Stability against breakup of a negative biexciton with hole mass 2 and electron masses 2, 2 and 1 in a plane

Five point charges move in a continuous plane, with H = Σ pᵢ²/2mᵢ + Σᵢ<ⱼ qᵢqⱼ/rᵢⱼ and ħ = 1. Particles 1 to 5 have charges +1, +1, −1, −1, −1 and masses 2, 2, 2, 2, 1. E is the bottom of the spectrum, at zero total momentum, with identical particles symmetric in space. Labels such as 13 name groups of particles. Is there a bound state, and by how much?

All bounds are rounded outwards (lower ones down, upper ones up). Percentages come from the printed numbers and, except the first trial function's, are rounded down.

By the HVZ theorem the continuum starts at the lowest breakup into two fragments. A trial energy proves binding only against lower bounds on those. A fragment with no attraction counts as 0, and a pair with attraction −g/r and ν = 1/mᵢ + 1/mⱼ has −2g²/ν. Triples are bounded below by a verified local energy (Barta) or by their pairs, and quadruples by a splitting into triples. Upper bounds come from Gaussians or from their own breakups. Rounded outwards:
13, 14, 23, 24: g = 1, ν = 1, energy −2
15, 25: g = 1, ν = 1.5, energy [−1.3334, −1.3333]
123, 124: [−2.2593, −2.2431], at least 12% below its pair 13
125: [−1.5287, −1.5181], at least 13% below its pair 15
134, 234: [−2.2593, −2.2431], at least 12% below its pair 13
135, 145, 235, 245: [−2.0249, −2.0160], at least 0.80% below its pair 13
1234: [−5.1209, −4.3857]
1235, 1245: [−4.3156, −3.6598]
1345, 2345: [−2.6755, −2.2431]

The breakups, up to symmetry, are:
fragments | their charges | energy
1234 + 5 | 0, −1 | [−5.1209, −4.3857]
135 + 24 | −1, 0 | [−4.0249, −4.0160]
1235 + 4 | 0, −1 | [−4.3156, −3.6598]
134 + 25 | −1, 0 | [−3.5927, −3.5764]
123 + 45 | +1, −2 | [−2.2593, −2.2431]
1345 + 2 | −2, +1 | [−2.6755, −2.2431]
125 + 34 | +1, −2 | [−1.5287, −1.5181]
345 + 12 | −3, +2 | 0
The lowest is 1234 + 5.

A first trial function is exp(−Σ aᵢⱼrᵢⱼ²), with a₁₃ = a₁₄ = a₂₃ = a₂₄ = 0.67, a₁₅ = a₂₅ = 0.0047 and the rest zero. Its kinetic energy is Σaν ≈ (4 × 0.67 × 1 + 2 × 0.0047 × 1.5) ≈ 2.69. Each ⟨1/r⟩ is √(2π/Ω), where Ω is the pair's resistance in a network of conductances aᵢⱼ: Ω₁₂ = 1.487, Ω₁₃ = Ω₁₄ = Ω₂₃ = Ω₂₄ = 1.118, Ω₁₅ = Ω₂₅ = 106.8, Ω₃₄ = 1.493, Ω₃₅ = Ω₄₅ = 107.1. The potential energy is 2.056 − 4 × 2.371 − 2 × 0.2426 + 2.051 + 2 × 0.2422 ≈ −5.38. The total, about −2.69, is 47% short of −5.1209.

Sums of such Gaussians, symmetrized and with every aᵢⱼ locally optimized as a random search adds terms, under a growing cap on their widths, give in ball arithmetic the upper bounds U. Margins are relative, and rounded down.
Gaussians | U | margin below −5.1209 | below −4.3857 (no proof) | seconds
1 | −3.60 | −29.7% | −18.0% | 0.08
4 | −4.14 | −19.2% | −5.61% | 0.4
12 | −4.39 | −14.3% | 0.0980% | 1.3
35 | −4.4805 | −12.6% | 2.16% | 2.9
100 | −4.5000 | −12.2% | 2.60% | 8.0
300 | −4.5033 | −12.1% | 2.68% | 38

The best U is 0.12 below the fragments' own upper bound, but two upper bounds prove nothing. Binding stays unproved until 1234 + 5 can be shown to lie above −4.5033. A separate splitting of H into triples gives E ≥ −6.565, so the binding energy is at most 2.18.

In the last trial state (⟨1/r⟩ is rounded so as to raise the energy, and ⟨r⟩ is uncertified):
pairs | qᵢqⱼ | ⟨1/r⟩ | ⟨r⟩ | ⟨r⟩ of the pair alone
12 | +1 | 1.6927 | 0.910 | –
13, 14, 23, 24 | −1 | 2.8826 | 0.735 | 0.500
15, 25 | −1 | 1.3634 | 1.61 | 0.750
34 | +1 | 1.6082 | 0.961 | –
35, 45 | +1 | 0.97495 | 1.73 | –